Free energy of the Ising antiferromagnet in a field on the deltoidal trihexagonal lattice

The infinite deltoidal trihexagonal lattice has sites A to F in each cell (x,y). The bonds are A–B, A–C, A–F(0,−1), B–D(−1,0), B–E, B–E(0,−1), C–D, C–E, C–E(1,−1), D–F, E–F, E–F(−1,0) and their translates, where a bare letter means cell 0. Each site has a spin + or −, and δᵢⱼ is 1 for equal spins and 0 otherwise, while uᵢ is 1 for + and 0 for −. The Boltzmann weight has a factor (2/3)^δᵢⱼ for each bond and (5/3)^uᵢ for each site. Up to a shift of the energy's zero, that is H = −ΣJσᵢσⱼ − hΣσᵢ with βJ = −0.203 and βh = 0.255. Z sums these weights on a box of N sites with free boundaries. Bound p = lim (ln Z)/N, which is −βf per site.

Bounds are rounded outwards (lower ones down, upper ones up). Gaps and percentages come from the printed numbers.

Give the states +, − independent probabilities (4/7, 3/7) on A and D; (3/5, 2/5) on B, C and F; (1/2, 1/2) on E. By Gibbs–Bogoliubov, p is at least any state's entropy plus its mean log weight, here 0.6797 + (71/70) ln(2/3) + 0.5738 ln(5/3), so p ≥ 0.5615.

Order the sites by y, then x, then letter, and write the weight as a product of one factor W per site, which depends on that site and on a few earlier ones, its shield. Summing over the last site turns its W into a number R(shield), and so on backwards, so each site multiplies Z by between min R and max R. Moving a positive factor from some sites in one W to their translates in another leaves p unchanged, and can make R more even. Each site is numbered 0, and its shield 1, 2, … is the first k of its list, but always includes those before the semicolon, with which it interacts.
A: F(0,−1); E(1,−1), D(−1,0), E(0,−1), F(−1,0), F(1,−1), E(2,−1), E(−1,0), E(3,−1)
B: A, D(−1,0), E(0,−1); F(−1,0), E(1,−1), E(−1,0), E(2,−1), F(1,−1), E(3,−1)
C: A, E(1,−1); F(−1,0), B, F(1,−1), E(2,−1), E(−1,0), E(3,−1), F(2,−1)
D: C; E(1,−1), F(−1,0), B, F(1,−1), E(2,−1), E(3,−1), E(−1,0), F(2,−1)
E: C, B, F(−1,0); D, E(−1,0), E(2,−1), E(1,−1), F(1,−1), E(−2,0)
F: E, D; E(2,−1), E(1,−1), F(1,−1), E(3,−1), F(2,−1), F(−1,0), E(−1,0)

With nothing moved, only the sites that interact with site 0 matter.
A: W = (2/3)^δ₀₁ · (5/3)^u₀, so R(+) = 10/9 + 1 = 19/9, R(−) = 5/3 + 2/3 = 7/3.
B: W = (2/3)^(δ₀₁ + δ₀₂ + δ₀₃) · (5/3)^u₀, so R(+++) = 40/81 + 1 = 121/81, R(++−) = R(+−+) = R(−++) = 20/27 + 2/3 = 38/27, R(+−−) = R(−+−) = R(−−+) = 10/9 + 4/9 = 14/9, R(−−−) = 5/3 + 8/27 = 53/27.
C: W = (2/3)^(δ₀₁ + δ₀₂) · (5/3)^u₀, so R(++) = 20/27 + 1 = 47/27, R(+−) = R(−+) = 10/9 + 2/3 = 16/9, R(−−) = 5/3 + 4/9 = 19/9.
D: W = (2/3)^δ₀₁ · (5/3)^u₀, so R(+) = 10/9 + 1 = 19/9, R(−) = 5/3 + 2/3 = 7/3.
E: W = (2/3)^(δ₀₁ + δ₀₂ + δ₀₃) · (5/3)^u₀, so R(+++) = 40/81 + 1 = 121/81, R(++−) = R(+−+) = R(−++) = 20/27 + 2/3 = 38/27, R(+−−) = R(−+−) = R(−−+) = 10/9 + 4/9 = 14/9, R(−−−) = 5/3 + 8/27 = 53/27.
F: W = (2/3)^(δ₀₁ + δ₀₂) · (5/3)^u₀, so R(++) = 20/27 + 1 = 47/27, R(+−) = R(−+) = 10/9 + 2/3 = 16/9, R(−−) = 5/3 + 4/9 = 19/9.
Hence 19/9 × 38/27 × 47/27 × 19/9 × 38/27 × 47/27 ≤ e^(6p) ≤ 7/3 × 53/27 × 19/9 × 7/3 × 53/27 × 19/9, and 0.547 ≤ p ≤ 0.757.

At k = 1, move factors from 1 of A to 0 of F; 1 of B to 0 of A; 2 of B to 0 of D; 3 of B to 0 of E; 1 of C to 0 of A; 2 of C to 0 of E; 1 of D to 0 of C; 2 of F to 0 of D and 1 of F to 0 of E.
A: W = (2/3)^δ₀₁ · (5/3)^u₀ · (14/13)^u₁ · (10/11)^(2u₀), so R(+) = 0.989 + 1.077 = 2.066, R(−) = 1.377 + 0.667 = 2.044.
B: W = (2/3)^(δ₀₁ + δ₀₂ + δ₀₃) · (5/3)^u₀ · (11/10)^(u₁ + u₂ + u₃), so R(+++) = 0.657 + 1.331 = 1.988, R(++−) = R(+−+) = R(−++) = 0.896 + 0.807 = 1.703, R(+−−) = R(−+−) = R(−−+) = 1.222 + 0.489 = 1.711, R(−−−) = 1.667 + 0.296 = 1.963.
C: W = (2/3)^(δ₀₁ + δ₀₂) · (5/3)^u₀ · (11/10)^(u₁ + u₂) · (13/14)^u₀, so R(++) = 0.832 + 1.210 = 2.042, R(+−) = R(−+) = 1.135 + 0.733 = 1.868, R(−−) = 1.548 + 0.444 = 1.992.
D: W = (2/3)^δ₀₁ · (5/3)^u₀ · (10/11)^(2u₀) · (14/13)^u₁, so R(+) = 0.989 + 1.077 = 2.066, R(−) = 1.377 + 0.667 = 2.044.
E: W = (2/3)^(δ₀₁ + δ₀₂ + δ₀₃) · (5/3)^u₀ · (10/11)^(3u₀), so R(+++) = 0.371 + 1 = 1.371, R(++−) = R(+−+) = R(−++) = 0.5565 + 0.6667 ≈ 1.223, R(+−−) = R(−+−) = R(−−+) = 0.835 + 0.444 = 1.279, R(−−−) = 1.252 + 0.296 = 1.548.
F: W = (2/3)^(δ₀₁ + δ₀₂) · (5/3)^u₀ · (13/14)^u₀ · (11/10)^(u₁ + u₂), so R(++) = 0.832 + 1.210 = 2.042, R(+−) = R(−+) = 1.135 + 0.733 = 1.868, R(−−) = 1.548 + 0.444 = 1.992.
Hence, rounding outwards, 2.044 × 1.702 × 1.868 × 2.044 × 1.223 × 1.868 ≤ e^(6p) ≤ 2.066 × 1.989 × 2.043 × 2.066 × 1.549 × 2.043, and 0.568 ≤ p ≤ 0.668.

Next, arbitrary moved factors are optimized for each side separately, the lower one by a local search. The upper bound is then the Markov entropy decomposition, which replaces the entropy per site by that of a site given its shield. Gaps are relative to Δ = p − 0.5431, the gain over uniformly random states, which is 0.0592 at the midpoint of the best bounds.
k | shield states | p ≥ | p ≤ | gap/Δ | time
1 | 28 | 0.576 | 0.649 | 123% | 0.1 s
2 | 32 | 0.581 | 0.632 | 86% | 0.1 s
3 | 48 | 0.583 | 0.623 | 68% | 0.2 s
4 | 96 | 0.5974 | 0.6068 | 16% | 0.2 s
5 | 192 | 0.6012 | 0.6034 | 3.7% | 0.3 s
6 | 384 | 0.60182 | 0.60276 | 1.6% | 0.4 s
7 | 768 | 0.60211 | 0.60245 | 0.57% | 1 s
8 | 1,536 | 0.602232 | 0.602318 | 0.15% | 4 s
9 | 3,072 | 0.602249 | 0.602301 | 0.088% | 21 s

The Bethe approximation, 0.6007, lies 2.6% of Δ below the best lower bound. At k = 6, the upper bound is 0.757 with nothing moved, 0.6486 with one-site factors, 0.60384 with pairs, 0.60286 with triples and 0.60276 with four-site factors, as with all factors.

The local distribution that attains the k = 9 upper bound has, uncertified, ⟨δᵢⱼ⟩ = 0.403 and ⟨uᵢ⟩ = 0.565, against 0.507 and 0.574 in the product state. With the weight (5/3)^(uᵢ) changed to w^(uᵢ), the bounds on p are these.
w | product state ≥ | k = 6 ≥ | k = 6 ≤
6/5 | 0.381 | 0.4230 | 0.4241
4/3 | 0.437 | 0.47889 | 0.47989
3/2 | 0.501 | 0.54298 | 0.54396
5/3 | 0.561 | 0.60182 | 0.60276
2 | 0.668 | 0.70696 | 0.70783
5/2 | 0.804 | 0.84140 | 0.84215
4 | 1.114 | 1.14504 | 1.14553